Making a bootstrap see the offset charge of a loop of four Josephson junctions

Superconducting islands 1, 2 and 3 and the ground, 0, are joined by the junctions 1–2, 1–3 (area 2, flux phase π), 2–0 and 3–0 (area 0.5). A junction of the default area, 1, has capacitance C and Josephson energy 0.5, in units of e²/2C. A further capacitance 0.5C joins each of 1–0, 2–0 and 3–0. H = 4(n − g)ᵀc⁻¹(n − g) + V, where c is the capacitance matrix in units of C, nⱼ = −i ∂/∂φⱼ counts Cooper pairs, with no cut-off, the offset charges are g = (0.4, 0.25, 0), and
  V = −0.5 cos φ₂ − 0.25 cos φ₃ + cos(φ₁ − φ₃) − 0.5 cos(φ₁ − φ₂).
Bound the ground energy E₀.

Bounds, including those on the charging energy, ε and the shift, are rounded outwards (lower ones down, upper ones up). Gaps and percentages come from the printed numbers.

Here c = [3.5, −1, −2; −1, 2.5, 0; −2, 0, 3], so the charging energy at g = 0 is (120n₁² + 96n₁n₂ + 160n₁n₃ + 104n₂² + 64n₂n₃ + 124n₃²)/53. With the offsets it is (1200n₁² + 960n₁n₂ + 1600n₁n₃ + 1040n₂² + 640n₂n₃ + 1240n₃² − 1200n₁ − 904n₂ − 800n₃ + 353)/530. With uⱼ = exp(iφⱼ), n − g has the same commutators as n, so squares alone can't prove more than the ground energy at g = 0. But charges are integers, which makes each of these products P nonnegative:
  n₁(n₁ − 1), n₂(n₂ − 1), n₃(n₃ − 1), (n₁ + n₂)(n₁ + n₂ − 1), (n₁ + n₃)(n₁ + n₃ − 1), (n₂ + n₃)(n₂ + n₃ − 1), (n₁ − n₃)(n₁ − n₃ − 1), (n₁ − n₂)(n₁ − n₂ − 1), (n₂ − n₃)(n₂ − n₃ − 1), (n₁ + n₂ + n₃)(n₁ + n₂ + n₃ − 1)

Subtracting
  0.1n₁(n₁ − 1) + 0.3n₂(n₂ − 1) + (n₁ + n₃)(n₁ + n₃ − 1) + 0.7(n₁ + n₂ + n₃)(n₁ + n₂ + n₃ − 1)
leaves the charging energy (246n₁² + 218n₁n₂ − 202n₁n₃ + 510n₂² − 102n₂n₃ + 339n₃² − 246n₁ − 374n₂ + 101n₃ + 353)/530, which is at least 0.4782 for all real n. Its offset can only raise the energy, so E₀ ≥ 0.4782 + min ε, where ε is the local energy of any exp F under (246n₁² + 218n₁n₂ − 202n₁n₃ + 510n₂² − 102n₂n₃ + 339n₃²)/530 + V. Take
  F = 0.3 cos φ₂ + 0.1 cos φ₃ − 0.4 cos(φ₁ − φ₃) + 0.3 cos(φ₁ − φ₂)
  ∂₁F = 0.4 sin(φ₁ − φ₃) − 0.3 sin(φ₁ − φ₂)
  ∂₂F = −0.3 sin φ₂ + 0.3 sin(φ₁ − φ₂)
  ∂₃F = −0.1 sin φ₃ − 0.4 sin(φ₁ − φ₃)
  ε = (−22363 − 3698 cos φ₁ − 22400 cos φ₂ − 19720 cos φ₃ + 43040 cos(φ₁ − φ₃) − 20720 cos(φ₁ − φ₂) + 4590 cos 2φ₂ − 306 cos(φ₂ + φ₃) + 4794 cos(φ₂ − φ₃) + 339 cos 2φ₃ − 3840 cos(φ₁ + φ₂ − φ₃) − 3520 cos(φ₁ − 2φ₃) − 300 cos(φ₁ − φ₂ + φ₃) + 4140 cos(φ₁ − φ₂ − φ₃) + 7218 cos(φ₁ − 2φ₂) + 12592 cos(2φ₁ − 2φ₃) − 4488 cos(2φ₁ − φ₂ − φ₃) + 4842 cos(2φ₁ − 2φ₂))/106000
A sum of squares proves ε ≥ −0.78, so E₀ ≥ −0.3018. On the charge states (0, 0, 0), (0, 0, 1), (0, 1, 0), (1, 0, −1), (1, 0, 0), (1, 1, −1),
  H = [353/530, −0.125, −0.25, 0.5, 0, 0; −0.125, 793/530, 0, 0, 0.5, 0; −0.25, 0, 489/530, 0, −0.25, 0.5; 0.5, 0, 0, 793/530, −0.125, −0.25; 0, 0.5, −0.25, −0.125, 353/530, 0; 0, 0, 0.5, −0.25, 0, 1249/530],
and the vector (1, −0.11, 0.77, −0.41, 0.51, −0.24) gives E₀ ≤ 0.29.

Level L imposes ⟨O†O⟩ ≥ 0 on products of up to L of V's exponentials, or up to L − 1 and one charge, and ⟨O†PO⟩ ≥ 0 on products of up to L − 1. The duals are checked exactly. The gap is the distance to the best upper bound, relative to the shift E₀(g) − E₀(0) ≈ 0.494.

L | free moments | lower bound without P | with P | gap | seconds
1 | 38 | −0.58 | −0.22 | 0.65 | 0.04
2 | 340 | −0.4010 | 0.0680 | 0.071 | 6

A trial state with all |nⱼ| ≤ 9 gives E₀ ≤ 0.103. At g = 0, the last bound without P and a similar trial state put E₀(0) in [−0.4010, −0.391], so the shift lies in [0.459, 0.504]. At level 2 the heaviest term with P is about 0.80 O†PO, with P = (n₁ + n₃)(n₁ + n₃ − 1) and O ≈ 1 + 0.1u₂ − 0.1u₁⁻¹u₂ − 0.1u₁⁻¹u₃, rounded to tenths and without any smaller terms.

kept at level 2 (selected cases) | lower bound | part of the full gain
no P | −0.4010 | 0%
only ⟨P⟩ ≥ 0 | −0.0399 | 77.0%
only single islands' P | −0.2406 | 34.2%
only P = n₁(n₁ − 1) | −0.3285 | 15.5%
only P = n₂(n₂ − 1) | −0.3174 | 17.8%
only P = n₃(n₃ − 1) | −0.4010 | 0%
only P = (n₁ + n₂)(n₁ + n₂ − 1) | −0.3483 | 11.2%
only P = (n₁ + n₃)(n₁ + n₃ − 1) | −0.1667 | 50.0%
only P = (n₂ + n₃)(n₂ + n₃ − 1) | −0.3803 | 4.4%
only P = (n₁ + n₂ + n₃)(n₁ + n₂ + n₃ − 1) | −0.2557 | 31.0%
everything | 0.0680 | 100%

The last optimum without P has ⟨n⟩ = g, and its least ⟨P⟩ is ⟨(n₁ + n₃)(n₁ + n₃ − 1)⟩ = −0.22, which no integer charge allows.

As the first offset varies, with the products P shifted to follow it:

g₁ | E₀, from level 2 and a trial state
0 | [−0.301, −0.288]
0.2 | [−0.157, −0.140]
0.6 | [−0.150, −0.133]
0.8 | [−0.298, −0.285]